Local energies of the spin-(½, 1) XXZ chain

Each cell n ∈ ℤ has spins aₙ and bₙ of lengths ½ and 1 (ħ = 1), and

H = Σₙ [aˣₙbˣₙ + aʸₙbʸₙ + bˣₙaˣₙ₊₁ + bʸₙaʸₙ₊₁ + 0.5 (aᶻₙbᶻₙ + bᶻₙaᶻₙ₊₁)].

Bound the ground-state energy per cell, e, by Barta's inequality with Jastrow functions.

Bounds are rounded outwards (lower ones down, upper ones and ⟨H⟩ up), but a fraction's decimal after ≈ is rounded to the nearest. Gaps come from the printed bounds.

Turning every aₙ by π about z leaves no positive off-diagonal element. The ground state is then nonnegative, so for any ψ > 0, e is an average of the local energy Hψ/ψ per cell over configurations, and at least its minimum. For spins of length s and z component m, put ψ = φ Π √binomial(2s, s + m). A step from m to m ± 1 then contributes s ∓ m in place of a square root. A pattern lists the sites in the order a₁, b₁, a₂, … and repeats. In patterns, +, 0 and − are m = 1, 0 and −1.

For φ = 1 the local energy is 0.5 on ↑+, −1 on ↑0, −2.5 on ↑−, −0.25 on ↑+↑0 and −1.75 on ↑0↑−, and a search of all patterns finds nothing lower than −2.5.

For φ = Πₙ u^((bᶻₙ)²), lowering aᶻₙ and raising bᶻₙ multiplies φ by u^(2bᶻₙ + 1); lowering bᶻₙ and raising aᶻₙ₊₁, by u^(−2bᶻₙ + 1) (with the values before the move).

pattern | local energy | at u = 5/3
↑+ | 0.5 | 0.5000
↑0 | −u | −1.6667
↑− | −0.5 − 2u⁻¹ | −1.7000
↑+↑0 | 0.25 − 0.5u | −0.5833
↑0↑− | −0.25 − u⁻¹ − 0.5u | −1.6833

Each piece of the local energy depends on at most two consecutive spins, so a configuration is a path through overlapping words, and the lowest is a cycle. The table shows a few, including the lowest from a search of them all, the pattern ↑−, so e ≥ −1.7.

For φ = Πₙ u^(2 (aᶻₙbᶻₙ + bᶻₙaᶻₙ₊₁)), lowering aᶻₙ and raising bᶻₙ multiplies φ by u^(−2bᶻₙ₋₁ − 2bᶻₙ + 2aᶻₙ₊₁ − 1); lowering bᶻₙ and raising aᶻₙ₊₁, by u^(−2aᶻₙ + 2bᶻₙ + 2bᶻₙ₊₁ − 1).

pattern | local energy | at u = 5/6
↑+ | 0.5 | 0.5000
↑0 | −1 | −1.0000
↑− | −0.5 − 2u⁴ | −1.4645
↑+↑0 | 0.25 − 0.5u⁻² | −0.4700
↑+↓− | −u⁻² | −1.4400
↑0↑− | −0.25 − 1.5u² | −1.2917

With words of four spins, the search finds no cycle below the pattern ↑−, so e ≥ −949/648 ≈ −1.4645.

A matrix-product state of bond dimension 32 gives e ≤ −1.288. Each row below optimizes one factor for every product of z components of its type and of even degree. Distances count places in the order above. The factors printed above were simplified, so a row of the same type can do better. A gap is the distance to −1.288 as a fraction of |e| ≈ 1.288.

products | factors | e ≥ | gap | some lowest patterns | ⟨H⟩ in ψ | time
one site | 1 | −1.687 | 31% | ↑0, ↓+ | −0.877 | 0.01 s
pairs, distance ≤ 1 | 3 | −1.451 | 13% | ↓+, ↑+↓−, ↑0↓0 | −1.197 | 0.02 s
pairs, distance ≤ 2 | 5 | −1.357 | 5.4% | ↓+, ↑+↓−, ↑0↑− | −1.222 | 0.03 s
pairs, distance ≤ 3 | 7 | −1.350 | 4.8% | ↑0↓0, ↑0↑0↓0↓0, ↑0↓+↓0↑− | −1.251 | 0.03 s
pairs, distance ≤ 4 | 9 | −1.334 | 3.6% | ↑0↓0, ↑0↑−↑−, ↑0↓+↓0 | −1.253 | 0.2 s
degree ≤ 4, distance ≤ 2 | 9 | −1.357 | 5.4% | ↑−, ↓+, ↑+↓− | −1.176 | 0.07 s
degree ≤ 4, distance ≤ 3 | 19 | −1.329 | 3.2% | ↑0↓0, ↑+↑+↓−↓−, ↑+↑−↓−↓+ | −1.261 | 0.3 s

So local energies and that state give −1.329 ≤ e ≤ −1.288. The lower bound comes from the optimized factors of the row “degree ≤ 4, distance ≤ 3”, by a separate certificate that is not printed. For comparison, locally translation-invariant density matrices on seven spins give e ≥ −1.304 (2 s), a gap of 0.016, which is 2.6 times narrower than the 0.041 of local energies. Altogether, with those density matrices, −1.304 ≤ e ≤ −1.288.